H₇⁶⁺ as a centred octahedron: a lower bound from the local energy, built term by term

An electron moves around these fixed nuclei, with positions (x, y, z) in bohr:
  1: charge 1 at (0, 0, 0)
  2: charge 1 at (3.6, 0, 0)
  3: charge 1 at (0, 3.6, 0)
  4: charge 1 at (−3.6, 0, 0)
  5: charge 1 at (0, −3.6, 0)
  6: charge 1 at (0, 0, 3.6)
  7: charge 1 at (0, 0, −3.6)
E is the ground-state energy. In atomic units, without the constant repulsion between the nuclei, H = −∇²/2 + V, where V is the sum over the nuclei of −(charge)/(distance from the nucleus). Write Δ for ∇².
A variational calculation with many Gaussians gives E ≈ −2.1706 (computed). The task is to prove a lower bound without a basis set.

Terms that are alike share a coefficient, and are written as sums:
  Σ is over all the nuclei
  Σ_A is over nucleus 1
  Σ_B is over nuclei 2, 3, 4, 5, 6 and 7
  Σ_K is over the pairs (1, 2), (1, 3), (1, 4), (1, 5), (1, 6) and (1, 7), 3.6 apart
  Σ_L is over the pairs (2, 3), (2, 5), (2, 6), (2, 7), (3, 4), (3, 6), (3, 7), (4, 5), (4, 6), (4, 7), (5, 6) and (5, 7), 5.1 apart
  Σ_T is over the triples (1, 2, 3), (1, 2, 5), (1, 2, 6), (1, 2, 7), (1, 3, 4), (1, 3, 6), (1, 3, 7), (1, 4, 5), (1, 4, 6), (1, 4, 7), (1, 5, 6) and (1, 5, 7)
  Σ_U is over the triples (2, 3, 6), (2, 3, 7), (2, 5, 6), (2, 5, 7), (3, 4, 6), (3, 4, 7), (4, 5, 6) and (4, 5, 7)
Inside a sum, a, b and d are the electron's distances from the first, second and third nucleus. So |∇a| = 1 and Δa = 2/a, and c = ∇a·∇b is the cosine of the angle between the directions to the two nuclei. Also r² = x² + y² + z².

The local energy of φ = exp(−S) is
  W = Hφ/φ = V + ΔS/2 − |∇S|²/2.
For any state ψ, integration by parts gives ⟨ψ|H − W|ψ⟩ = ∫|∇ψ − ψ∇φ/φ|²/2 ≥ 0, so E ≥ inf W (Barta's inequality). Here S must be finite inside the region. It may have cusps, but no kink across a surface, which would add a delta function to W. W is concave in the coefficients of S, so optimizing them is a convex problem with one constraint for each configuration, and only a few constraints are active. Adding a multiple of f to S changes W at the rate Δf/2 − ∇S·∇f. It can raise the best bound by at most its coefficient times the sum of these rates, weighted by the active constraints' Lagrange multipliers. Limits are for ε → 0⁺. Where W diverges, the constraint is that its leading coefficient is not negative, and the rates are those of that coefficient. The rates use the printed coefficients. Multipliers and optimized values are only computed. The multipliers add up to 1, apart from those where W diverges, and negligible ones are left out. “Proved” means that W ≥ the bound was verified for all configurations by interval arithmetic on boxes, with 1/r as a coordinate far away, and with each pole bounded through its coefficient. Proved bounds are rounded down, and the gaps and their percentages come from the bounds and E as printed.

Start with S = α Σ_A(a) + β Σ_B(a), a product of orbitals on all the nuclei. W's poles at the nuclei must not be negative, so α ≥ 1 and β ≥ 1. But far away all the ∇a are parallel, so |∇S|² tends to at least 49, and the best bound is only −49/2. S needs each cusp only near its own nucleus.

Each new term comes from a scan of simple ones, with additive constants sized from the variational calculation. Every candidate in turn is added, with all the coefficients roughly optimized, and one is picked by how close its bound comes to the computed E, with a penalty for a long formula. The other candidates shown are sampled afterwards, favouring those that gain, but leaving out any that beat it or nearly tie. Pairs of the candidates shown are tried too, though some may be skipped. A pair is kept only if it looks clearly better than those tried that include the term picked and have no tiny coefficient. The search also tries dropping a term that it added earlier, or changing any additive constant in it. These tries are reported only when they are adopted.

Round 1. About 110 candidates are tried for a term γf, including these:
  f = ln(2 Σ_A(exp(−0.8a)) + Σ_B(exp(−0.8a))).
  f = Σ_U(1/(a + b + d)).
  f = 1/Σ(a), for which, with m for the sum, ∇m = Σ((1)∇a), Δm = Σ(2/a) and Δf = 2|∇m|²/m³ − Δm/m².
  f = Σ_T(abd/(a + b + d)³).
  f = Σ_K(a/(1 + b)), Δf = Σ_K(2/(a(1 + b)) − 2a/(b(1 + b)²) − 2c/(1 + b)² + 2a/(1 + b)³).
  f = Σ_L(1/(a² + b²)), Δf = Σ_L(−12/(a² + b²)² + 8a²/(a² + b²)³ + 8b²/(a² + b²)³ + 16abc/(a² + b²)³).
With all the coefficients optimized again:
  f | best γ | bound
  ln(2 Σ_A(exp(−0.8a)) + Σ_B(exp(−0.8a))) | −1.4 | −2.23
  Σ_U(1/(a + b + d)) | −48 | −6.64
  1/Σ(a) | −1400 | −10.89
  Σ_T(abd/(a + b + d)³) | 7.1 | −2.72
  Σ_K(a/(1 + b)) | −0.82 | −2.53
  Σ_L(1/(a² + b²)) | no gain (meaning under about 1% of what is left to gain)
Keep ln(2 Σ_A(exp(−0.8a)) + Σ_B(exp(−0.8a))), so that S = α Σ_A(a) + β Σ_B(a) + γ ln(2 Σ_A(exp(−0.8a)) + Σ_B(exp(−0.8a))).
With γ = −1.4, β = 0.094 and α = 0.045, E ≥ −2.233 is proved, which leaves a gap of 0.062 to the computed E.
At the optimum, the active constraints are:
  (1) (0.57, 0.57, 0.57), 0.99 from nucleus 1: multiplier 0.9
  (2) (0, 0, 4.2), 0.60 from nucleus 6: multiplier 0.1
  (3) (ε, 0, 0), on nucleus 1: εW → α − 0.685γ − 1 (to three digits), multiplier 0.07

Round 2. About 90 candidates are tried for a term δf, including these:
  f = Σ_L(ab/(a + b)), Δf = Σ_L(2a/(b(a + b)) + 2b/(a(a + b)) + 2c/(a + b) − 2a(2 + c)/(a + b)² − 2b(2 + c)/(a + b)² + 4ab(1 + c)/(a + b)³).
  f = 1/Σ(a).
  f = ln(Σ(exp(−a))), for which, with m for the sum, ∇m = Σ((−exp(−a))∇a), Δm = Σ((1 − 2/a) exp(−a)) and Δf = Δm/m − |∇m|²/m².
  f = Σ_L(1/(a + b)), Δf = Σ_L(−2/(a(a + b)²) − 2/(b(a + b)²) + 4(1 + c)/(a + b)³).
  f = ln(Σ(a)), for which, with m for the sum, ∇m = Σ((1)∇a), Δm = Σ(2/a) and Δf = Δm/m − |∇m|²/m².
  f = Σ_K(1/(a + b)), Δf = Σ_K(−2/(a(a + b)²) − 2/(b(a + b)²) + 4(1 + c)/(a + b)³).
  f = Σ_L(ln(a + b)), Δf = Σ_L(2/(a(a + b)) + 2/(b(a + b)) − 2(1 + c)/(a + b)²).
With all the coefficients optimized again:
  f | rates at (1), (2), (3) | weighted sum | best δ | bound
  Σ_L(ab/(a + b)) | 0.27, −5.0, 0 | −0.26 | −0.055 | −2.225
  1/Σ(a) | −0.00087, 0.0067, −0.0021 | −0.00026 | −14 | −2.230
  ln(Σ(exp(−a))) | 0.12, 0.029, −0.86 | 0.051 | 1.1 | −2.190
  Σ_L(1/(a + b)) | −0.022, 0.31, 0 | 0.011 | 0.41 | −2.229
  ln(Σ(a)) | 0.0243, −0.218, 0.0463 | 0.0033 | 1.0 | −2.230
  Σ_K(1/(a + b)) | 0.045, 0.23, −0.46 | 0.031 | 0.47 | −2.226
  Σ_L(ln(a + b)) | 0.241, −2.46, 0 | −0.029 | −0.12 | −2.230
Keep ln(Σ(exp(−a))), so that S = α Σ_A(a) + β Σ_B(a) + γ ln(2 Σ_A(exp(−0.8a)) + Σ_B(exp(−0.8a))) + δ ln(Σ(exp(−a))).
With δ = 1.1, γ = −3.03, β = 0.09 and α = −0.128, E ≥ −2.1907 is proved, which leaves a gap of 0.020.
At the optimum, the active constraints are:
  (1) (0.46, 0.46, 0.46), 0.80 from nucleus 1: multiplier 0.7
  (2) (0, 2.1, 0), 1.5 from nucleus 3: multiplier 0.2
  (3) (0, 0, 4.5), 0.90 from nucleus 6: multiplier 0.1

Round 3. About 80 candidates are tried for a term ηf, including these:
  f = Σ_U(1/(a + b + d)).
  f = Σ_L((a − b)⁴), Δf = Σ_L(8(a − b)³/a − 8(a − b)³/b + 24(1 − c)(a − b)²).
  f = Σ_B(1/(5 + a²)), Δf = Σ_B(8a²/(5 + a²)³ − 6/(5 + a²)²).
  f = Σ_A(ln(1 + a)), Δf = Σ_A(2/(a(1 + a)) − 1/(1 + a)²).
  f = Σ_L(ln(5 + ab)), Δf = Σ_L(2a/(b(5 + ab)) + 2b/(a(5 + ab)) + 2c/(5 + ab) − a²/(5 + ab)² − b²/(5 + ab)² − 2abc/(5 + ab)²).
With all the coefficients optimized again:
  f | rates at (1), (2), (3) | weighted sum | best η | bound
  Σ_U(1/(a + b + d)) | −0.018, −0.018, 0.13 | −0.0032 | −2.1 | −2.1854
  Σ_L((a − b)⁴) | 36, 110, −850 | −38 | −0.000067 | −2.1886
  Σ_B(1/(5 + a²)) | −0.00044, −0.043, 0.061 | −0.0028 | −1.2 | −2.1876
  Σ_A(ln(1 + a)) | −0.0055, −0.12, −0.27 | −0.055 | −0.019 | −2.1895
  Σ_L(ln(5 + ab)) | 0.38, 0.79, −4.9 | −0.066 | −0.032 | −2.1887
Some of their pairs, including the one that looked best, as ηf + ζg:
  f | g | best η, ζ | bound
  Σ_B(1/(5 + a²)) | Σ_L(ln(5 + ab)) | −1.0, −0.0085 | −2.1875
  Σ_U(1/(a + b + d)) | Σ_L((a − b)⁴) | −2.2, −0.0000023 | −2.1854
  Σ_L((a − b)⁴) | Σ_B(1/(5 + a²)) | −0.000096, −1.7 | −2.1832
  Σ_U(1/(a + b + d)) | Σ_L(ln(5 + ab)) | −2.0, −0.020 | −2.1852
Keep Σ_L((a − b)⁴) and Σ_B(1/(5 + a²)), so that S = α Σ_A(a) + β Σ_B(a) + γ ln(2 Σ_A(exp(−0.8a)) + Σ_B(exp(−0.8a))) + δ ln(Σ(exp(−a))) + η Σ_L((a − b)⁴) + ζ Σ_B(1/(5 + a²)).
With ζ = −1.6, η = −0.00009, δ = 1.01, γ = −2.53, β = 0.0606 and α = 0.136, E ≥ −2.1836 is proved, which leaves a gap of 0.013.
At the optimum, the active constraints are:
  (1) (0.8, 0.8, 0.8), 1.4 from nucleus 1: multiplier 0.67
  (2) (0.53, 0.53, 2.17), 1.6 from nucleus 6: multiplier 0.21
  (3) (0.3, 0.3, 0.3), 0.52 from nucleus 1: multiplier 0.1
  (4) (4.6, 0, 0), 1.0 from nucleus 2: multiplier 0.02
  (5) (ε, 0, 0), on nucleus 1: εW → α − 0.685γ − 0.859δ − 1 (to three digits), multiplier 0.19
  (6) (ε, 0, 3.6), on nucleus 6: εW → β − 0.676γ − 0.95δ − 2110η − 1 (to three digits), multiplier 0.015

Round 4. About 70 candidates are tried for a term κf, including these:
  f = Σ_U(1/(a + b + d)).
  f = ln(Σ(1/(3 + a)⁴)), for which, with m for the sum, ∇m = Σ((−4/(3 + a)⁵)∇a), Δm = Σ(20/(3 + a)⁶ − 8/(a(3 + a)⁵)) and Δf = Δm/m − |∇m|²/m².
  f = Σ_K(1/(a² + b²)), Δf = Σ_K(−12/(a² + b²)² + 8a²/(a² + b²)³ + 8b²/(a² + b²)³ + 16abc/(a² + b²)³).
  f = ln(Σ(a)).
  f = 1/(5 + r²), Δf = 8r²/(5 + r²)³ − 6/(5 + r²)².
With all the coefficients optimized again:
  f | rates at (1), (2), (3), (4), (5), (6) | weighted sum | best κ | bound
  Σ_U(1/(a + b + d)) | 0.000327, 0.00356, −0.0250, 0.124, 0, −0.0386 | 0.00037 | no gain
  ln(Σ(1/(3 + a)⁴)) | 0.300, 0.0295, −0.441, 0.734, −1.06, −1.18 | −0.041 | −0.067 | −2.1814
  Σ_K(1/(a² + b²)) | 0.023, 0.023, −0.048, 0.081, 0, 0 | 0.017 | 0.35 | −2.1793
  ln(Σ(a)) | −0.015, −0.032, 0.088, −0.22, 0.046, 0.032 | −0.0032 | −0.77 | −2.1823
  1/(5 + r²) | 0.018, 0.027, −0.063, 0.022, 0, 0 | 0.012 | 0.54 | −2.1799
Keep Σ_K(1/(a² + b²)), so that S = α Σ_A(a) + β Σ_B(a) + γ ln(2 Σ_A(exp(−0.8a)) + Σ_B(exp(−0.8a))) + δ ln(Σ(exp(−a))) + η Σ_L((a − b)⁴) + ζ Σ_B(1/(5 + a²)) + κ Σ_K(1/(a² + b²)).
With κ = 0.35, ζ = −4.3, η = −0.00035, δ = 0.76, γ = −1.51, β = 0.0203 and α = 0.62, E ≥ −2.1798 is proved, which leaves a gap of 0.0092.

Round 5. About 60 candidates are tried for a term νf, including these:
  f = Σ_T(abd/(a + b + d)³).
  f = ln(Σ(exp(−2a))), for which, with m for the sum, ∇m = Σ((−2 exp(−2a))∇a), Δm = Σ((4 − 4/a) exp(−2a)) and Δf = Δm/m − |∇m|²/m².
  f = Σ_K((a − b)³), Δf = Σ_K(−6a²/b + 30a + 6b²/a − 30b − 12ac + 12bc).
  f = Σ_L(1/(a² + b²)).
  f = Σ_B(ln(1 + a)), Δf = Σ_B(2/(a(1 + a)) − 1/(1 + a)²).
  f = Σ_U(1/(a + b + d)).
  f = 1/(5 + r²).
With all the coefficients optimized again:
  f | best ν | bound
  Σ_T(abd/(a + b + d)³) | no gain
  ln(Σ(exp(−2a))) | −0.0026 | −2.1792
  Σ_K((a − b)³) | no gain
  Σ_L(1/(a² + b²)) | −1.2 | −2.1777
  Σ_B(ln(1 + a)) | 0.077 | −2.1790
  Σ_U(1/(a + b + d)) | −2.0 | −2.1774
  1/(5 + r²) | 0.21 | −2.1790
Keep Σ_U(1/(a + b + d)), so that S = α Σ_A(a) + β Σ_B(a) + γ ln(2 Σ_A(exp(−0.8a)) + Σ_B(exp(−0.8a))) + δ ln(Σ(exp(−a))) + η Σ_L((a − b)⁴) + ζ Σ_B(1/(5 + a²)) + κ Σ_K(1/(a² + b²)) + ν Σ_U(1/(a + b + d)).
With ν = −2, κ = 0.43, ζ = −3.4, η = −0.00028, δ = 0.72, γ = −1.539, β = −0.00922 and α = 0.5651, E ≥ −2.1777 is proved, which leaves a gap of 0.0071.
At the optimum, the active constraints with the largest multipliers are:
  (1) (0.66, 0.66, 0.66), 1.1 from nucleus 1: multiplier 0.627
  (2) (0.8, 0.8, 2.4), 1.6 from nucleus 6: multiplier 0.13
  (3) (0, 1.8, 0), 1.8 from nuclei 1 and 3: multiplier 0.11
  (4) (0.7, 3.9, 0.7), 1.0 from nucleus 3: multiplier 0.07

Round 6. About 45 candidates are tried for a term τf, including these:
  f = 1/(2 + r²), Δf = 8r²/(2 + r²)³ − 6/(2 + r²)².
  f = Σ_B(1/(2 + a²)), Δf = Σ_B(8a²/(2 + a²)³ − 6/(2 + a²)²).
  f = 1/(5 + r²).
  f = Σ_K((a − b)²), Δf = Σ_K(12 − 4a/b − 4b/a − 4c).
  f = Σ_L((a − b)²/(a + b)²), Δf = Σ_L(4(a − b)/(a(a + b)²) − 4(a − b)/(b(a + b)²) + 4(1 − c)/(a + b)² − 4(a − b)²/(a(a + b)³) − 4(a − b)²/(b(a + b)³) + 12(1 + c)(a − b)²/(a + b)⁴).
  f = Σ_U(abd/(a + b + d)²).
With all the coefficients optimized again:
  f | best τ | bound
  1/(2 + r²) | no gain
  Σ_B(1/(2 + a²)) | 0.32 | −2.1762
  1/(5 + r²) | no gain
  Σ_K((a − b)²) | no gain
  Σ_L((a − b)²/(a + b)²) | 0.0064 | −2.1774
  Σ_U(abd/(a + b + d)²) | −0.018 | −2.1774
Keep Σ_B(1/(2 + a²)), so that S = α Σ_A(a) + β Σ_B(a) + γ ln(2 Σ_A(exp(−0.8a)) + Σ_B(exp(−0.8a))) + δ ln(Σ(exp(−a))) + η Σ_L((a − b)⁴) + ζ Σ_B(1/(5 + a²)) + κ Σ_K(1/(a² + b²)) + ν Σ_U(1/(a + b + d)) + τ Σ_B(1/(2 + a²)).
With τ = 0.3, ν = −1.7, κ = 0.5, ζ = −4.5, η = −0.000285, δ = 0.77, γ = −1.64, β = −0.0009 and α = 0.539, E ≥ −2.1764 is proved, which leaves a gap of 0.0058.

In all, S = 0.539 Σ_A(a) − 0.0009 Σ_B(a) − 1.64 ln(2 Σ_A(exp(−0.8a)) + Σ_B(exp(−0.8a))) + 0.77 ln(Σ(exp(−a))) − 0.000285 Σ_L((a − b)⁴) − 4.5 Σ_B(1/(5 + a²)) + 0.5 Σ_K(1/(a² + b²)) − 1.7 Σ_U(1/(a + b + d)) + 0.3 Σ_B(1/(2 + a²))
gives E ≥ −2.1764. The gap is 0.27% of the binding energy, −E.